Two spinless fermions in a quartic double well, in one dimension

Two spinless fermions (ħ = m = 1) move in the continuum on the whole line, in the potential v(x) = 0.1x⁴ − 0.4x². They have the Gaussian repulsion w(r) = exp(−4r²). E is the lowest level, and E′ the second level.

Bounds, including those on v, orbital energies and Onsager's cost, are rounded outwards (lower ones down, upper ones up). Tabulated gaps come from the printed numbers.

Cutting the line at ±5 with Neumann conditions can only lower E, and v ≥ 52.500 outside. With one or two particles out there, their repulsion dropped and the rest bounded as below, the energy is at least −0.024 + 52.500 = 52.476 or 2 × 52.500 = 105.000. So a lower bound for |x| < 5 holds on the whole line, up to 52.476.

Inside the cuts, orbitals 1 to 4 have energies of at least −0.02331, 0.37645, 1.25672, 2.26058. Dropping w gives E ≥ −0.02331 + 0.37645 = 0.35314.

Onsager: w is positive definite, so the two particles with countercharges 0.4 and 0.4 at −1.25 and 1.25 have energy ≥ 0, self-terms included. In place of their repulsion, v gains 0.4w(|x + 1.25|) + 0.4w(|x − 1.25|), at a cost of ½(2 + 0.4² + 0.4²)w(0) + 0.16w(2.5) ≤ 1.161. The new levels inside the cuts give E ≥ 0.130 + 0.590 − 1.161 = −0.441, worse than dropping w.

A preliminary trial state gives E ≤ 0.37. Bazley's inequality w ≥ P[P(w + c)⁻¹P]⁻¹P − c holds for any projection P and shift c > 0. If P keeps the orbital products with energy under the cutoff 0.37 + c, all others stay at or above 0.37, and a finite matrix gives the bound. For the orbitals (1,2) alone, ⟨w⟩ ≈ 0.169 − 0.157 ≈ 0.012 would become 1/0.9911 − 1 ≈ 0.009 at c = 1. The cutoff 1.37 keeps (1,2) and (1,3), where 1/(w + 1) ≈ [[0.991, 0], [0, 0.979]]. From unrounded entries and orbital energies, H becomes [[0.362, 0], [0, 1.255]], which gives 0.362. The final trial state's main configurations in the first eight orbitals have these uncertified weights.
orbitals | energy | in that matrix's lowest state | in the final trial state
(1,2) | −0.02331 + 0.37645 = 0.35314 | 1.0000 | 0.9997
all others | – | under 0.0005 | 0.0003

Rayleigh–Ritz with walls at ±5 gives upper bounds, and gaps are relative to w's effect, 0.0110.
c | cutoff | Neumann states | lower | upper | gap | time
1 | 1.37 | 2 | 0.3621 | 0.3649 | 25% | 20 ms
3 | 3.37 | 5 | 0.3635 | 0.3647 | 11% | 20 ms
7 | 7.37 | 17 | 0.36403 | 0.36436 | 3.0% | 20 ms
15 | 15.37 | 46 | 0.364154 | 0.364227 | 0.66% | 30 ms
30 | 30.37 | 123 | 0.3641741 | 0.3641828 | 0.079% | 40 ms
So 0.3641741 ≤ E ≤ 0.3641828. Even without w, the enclosures of the orbital energies would leave a gap of 2.8×10⁻⁶. The trial state has ⟨w⟩ ≈ 0.0104 and largest natural occupations 1.000, 1.000, under 0.001, under 0.001.

The same method encloses the other states.
state | bound without w (inside the cuts) | main orbitals and weight | lower | upper | minus E
second level | 1.23341 | (1,3), over 99% | 1.260208 | 1.260231 | [0.8960252, 0.8960569]
third level | 1.63317 | (2,3), over 99% | 1.666417 | 1.666443 | [1.3022342, 1.3022689]

Other repulsions give:
w | E | E′ − E
0.1 exp(−4r²) | [0.35431, 0.35432] | [0.88192, 0.88194]
0.25 exp(−4r²) | [0.35603, 0.35604] | [0.88438, 0.88440]
0.5 exp(−4r²) | [0.35883, 0.35884] | [0.88837, 0.88840]
1.5 exp(−4r²) | [0.36920, 0.36923] | [0.90323, 0.90331]